How densely can bosons fill a Landau level with some angular momenta forbidden?

Bosons with four flavours occupy one Landau level of the infinite plane, with magnetic length 1, and m is a pair's relative angular momentum. We bound the greatest filling ν, in particles per flux quantum, at which (a) no pair has m = 0 or 4; (b) no pair has m = 0, 3 or 4.

Ceilings on ν are rounded up, and ratios come from the printed numbers.

The guiding centres Rⱼ have a structure factor s = ⟨|Σⱼ exp(ik·Rⱼ)|²⟩/N ≥ 0, averaged over angles and without the mean density's peak. Write x = k² and [f] = ∫s f exp(−x/2) dx. A particle has on average aₘ = 2ν − 2(−1)ᵐ + [Lₘ] ≥ 0 partners of relative angular momentum m, with Laguerre's Lₘ(x). Swapping a pair's flavours gives (−1)ᵐ, so the SU(4) generators' structure factor, also nonnegative, has moments [Lₘ]′ = 15/2 + (3/4)aₘ for even m and −15/2 − (5/4)aₘ for odd m. A nonnegative function has a nonnegative moment, and adding amplitudes until only ν is left caps ν. Interval arithmetic proves each inequality for all x ≥ 0.

(a) a₀ = a₄ = 0. Halperin's state, with powers 6 (like) and 5 (unlike), reaches ν = 4/21.
W = 0.92L₀ + 0.09L₄ = 1.01 − 0.36x + 0.54x²/2 − 0.36x³/6 + 0.09x⁴/24 ≥ 0

x | 0.5 | 1 | 2 | 4 | 7 | 10 | 15
W | 0.89 | 0.86 | 0.95 | 1.01 | 0.14 | 1.91 | 43.70

So 0 ≤ [W] = 2.02 − 2.02ν, and ν ≤ 1.0000.

(b) a₀ = a₃ = a₄ = 0. Halperin's state, with powers 6 (like) and 5 (unlike), reaches ν = 4/21.
W = 0.935L₀ + 0.028L₃ + 0.037L₄ = 1 − 0.232x + 0.306x²/2 − 0.176x³/6 + 0.037x⁴/24 ≥ 0

x | 0.5 | 1 | 2 | 4 | 7 | 9.5 | 15
W | 0.92 | 0.89 | 0.94 | 1.04 | 0.51 | 0.01 | 10.99

So 0 ≤ [W] = 1.888 − 2ν, and ν ≤ 0.9440.

Optimized ceilings on ν follow, first from the pair constraints up to a given m, and last with one group of them left out.

Constraints | (a) | (b) | Time
m ≤ 4 | 1.0000 | 0.9434 | 0.04 s
m ≤ 5 | 1.0000 | 0.9434 | 0.04 s
m ≤ 7 | 1.0000 | 0.9434 | 0.05 s
m ≤ 11 | 0.9739 | 0.9432 | 0.09 s
m ≤ 15 | 0.9668 | 0.9432 | 0.1 s
m ≤ 19 | 0.9653 | 0.9432 | 0.2 s
m ≤ 19 without aₘ ≥ 0 | 0.9879 | 0.9435 | –
m ≤ 19 without the flavour channel | 1.0001 | 0.9432 | –

So the greatest filling lies (a) between 4/21 and 0.9653, a ratio of 5.07; (b) between 4/21 and 0.9432, a ratio of 4.95. With pair constraints alone, the relaxations' optima begin with these uncertified amplitudes, where 0 means under 0.0005:

m | 0 | 1 | 2 | 3 | 4 | 5 | 6 | 7 | 8 | 9
(a) aₘ | 0 | 3.41 | 1.31 | 2.57 | 0 | 3.08 | 3.89 | 0 | 2.38 | 0
(b) aₘ | 0 | 2.92 | 2.93 | 0 | 0 | 6.90 | 0.94 | 0.58 | 0 | 0